The Neumann gap of a polyomino of 24 squares

· · · · A · B ·
· · · · C · D ·
· · · E F G H ·
· · · · I · · ·
· · J K L M · ·
N O P · Q R S ·
T · · · U · V W
· · · · · · X ·

With ∂ψ/∂n = 0 on the boundary of these 24 unit squares, the continuum −∇² has λ₁ = 0. Bound λ₂. Where is its eigenfunction steepest?

Bounds are rounded outwards (lower ones down, upper ones up). Widths come from the printed bounds.

Let m be the mean of ψ on a square. Over adjacent pairs, Σ(m − m′)² ≤ ∫|∇ψ|², and the variance within the squares is at most ∫|∇ψ|²/π². Adding the variances between and within them gives 1/λ₂ ≤ 1/a + 1/π², where a is the gap of the squares' graph Laplacian.

Dropping QR leaves a tree. Join every pair of squares by its path. By Cauchy–Schwarz, 24/a is at most the largest total length of the paths through one link.

link | smaller side | sizes | each side's summed distances to it | total length
IL | ABCDEFGHI | 9, 15 | 22, 44 | 9×15 + 15×22 + 9×44 = 861
FI | ABCDEFGH | 8, 16 | 14, 59 | 8×16 + 16×14 + 8×59 = 824
KL | JKNOPT | 6, 18 | 15, 54 | 6×18 + 18×15 + 6×54 = 702
LM | MRSVWX | 6, 18 | 14, 55 | 6×18 + 18×14 + 6×55 = 690
JK | JNOPT | 5, 19 | 10, 72 | 5×19 + 19×10 + 5×72 = 645
MR | RSVWX | 5, 19 | 9, 73 | 5×19 + 19×9 + 5×73 = 631
JP | NOPT | 4, 20 | 6, 91 | 4×20 + 20×6 + 4×91 = 564
RS | SVWX | 4, 20 | 5, 92 | 4×20 + 20×5 + 4×92 = 548
FG | BDGH | 4, 20 | 6, 79 | 4×20 + 20×6 + 4×79 = 516
OP | NOT | 3, 21 | 3, 111 | 3×21 + 21×3 + 3×111 = 459
SV | VWX | 3, 21 | 2, 112 | 3×21 + 21×2 + 3×112 = 441
GH | BDH | 3, 21 | 3, 99 | 3×21 + 21×3 + 3×99 = 423
NO | NT | 2, 22 | 1, 132 | 2×22 + 22×1 + 2×132 = 330
DH | BD | 2, 22 | 1, 120 | 2×22 + 22×1 + 2×120 = 306
CF | AC | 2, 22 | 1, 86 | 2×22 + 22×1 + 2×86 = 238
LQ | QU | 2, 22 | 1, 72 | 2×22 + 22×1 + 2×72 = 210
NT | T | 1, 23 | 0, 154 | 23 + 154 = 177
BD | B | 1, 23 | 0, 142 | 23 + 142 = 165
VW | W | 1, 23 | 0, 134 | 23 + 134 = 157
VX | X | 1, 23 | 0, 134 | 23 + 134 = 157
AC | A | 1, 23 | 0, 108 | 23 + 108 = 131
QU | U | 1, 23 | 0, 94 | 23 + 94 = 117
EF | E | 1, 23 | 0, 88 | 23 + 88 = 111

So a ≥ 8/287 and λ₂ ≥ 0.0277. The full Laplacian has the diagonal (1, 1, 2, 2, 1, 4, 2, 2, 2, 2, 2, 4, 2, 2, 2, 2, 3, 3, 2, 1, 1, 3, 1, 1). With 0.0518 taken off it, the pivots are 0.948, 0.948, 0.894, 0.894, 0.948, 1.77, 1.38, 0.107, −0.394, 1.95, 1.43, 5.79, 1.78, 1.95, 1.43, 0.530, 2.75, 1.94, 1.43, 0.0079, 0.370, 2.12, 0.476, 0.0060. Only I's is negative, so a > 0.0518 and λ₂ ≥ 0.0515. From above, try a bilinear ψ with these corner values:

  ·   ·   ·   ·  16  16  23  23   ·
  ·   ·   ·   ·  15  15  22  22   ·
  ·   ·   ·  11  13  14  18  20   ·
  ·   ·   ·  12   9  11  17  19   ·
  ·   · −12 −10  −2   0  −3   ·   ·
−20 −19 −15 −11  −5  −4  −4  −5   ·
−21 −20 −16 −15  −5  −5  −5  −6  −7
−21 −21   ·   ·  −5  −5  −7  −7  −7
  ·   ·   ·   ·   ·   ·  −7  −7   ·

Summed from A to X, ∫|∇ψ|² = (6 + 6 + 16 + 64 + 40 + 88 + 178 + 30 + 750 + 82 + 322 + 88 + 60 + 12 + 102 + 84 + 4 + 6 + 12 + 4 + 0 + 16 + 4 + 0)/6 = 329, ∫ψ² = (8652 + 18228 + 7318 + 15160 + 4570 + 5014 + 8188 + 12336 + 1104 + 5224 + 1924 + 316 + 300 + 14406 + 11076 + 7350 + 814 + 732 + 906 + 15502 + 900 + 1414 + 1642 + 1764)/36 = 12070/3 and ∫ψ = −5/2. Without its mean, ψ gives λ₂ ≤ 0.0818. On triangles of diameter h, Crouzeix–Raviart elements with Liu's correction, and conforming linear ones, give these lower and upper bounds:

h | edges | lower | upper | width/upper | time
1 | 168 | 0.0594 | 0.0815 | 27% | 9 ms
1/2 | 624 | 0.0644 | 0.0732 | 12% | 20 ms
1/4 | 2400 | 0.0667 | 0.0703 | 5.1% | 40 ms
1/8 | 9408 | 0.0677 | 0.0692 | 2.2% | 0.3 s (also bounding λ₃ to λ₆)

As the last mesh also gives λ₃ ≥ 0.0920, the level is simple. An accurate trial state spends these percentages of its kinetic energy in each square, uncertified:

 ·  ·  ·  · <1  · <1  ·
 ·  ·  ·  ·  1  ·  2  ·
 ·  ·  ·  1  9  9  2  ·
 ·  ·  ·  · 31  ·  ·  ·
 ·  ·  6 15  9  2  ·  ·
 1  5  5  · <1  1  1  ·
<1  ·  ·  · <1  · <1 <1
 ·  ·  ·  ·  ·  · <1  ·

G, I and K take 55% of it, on 13% of the area.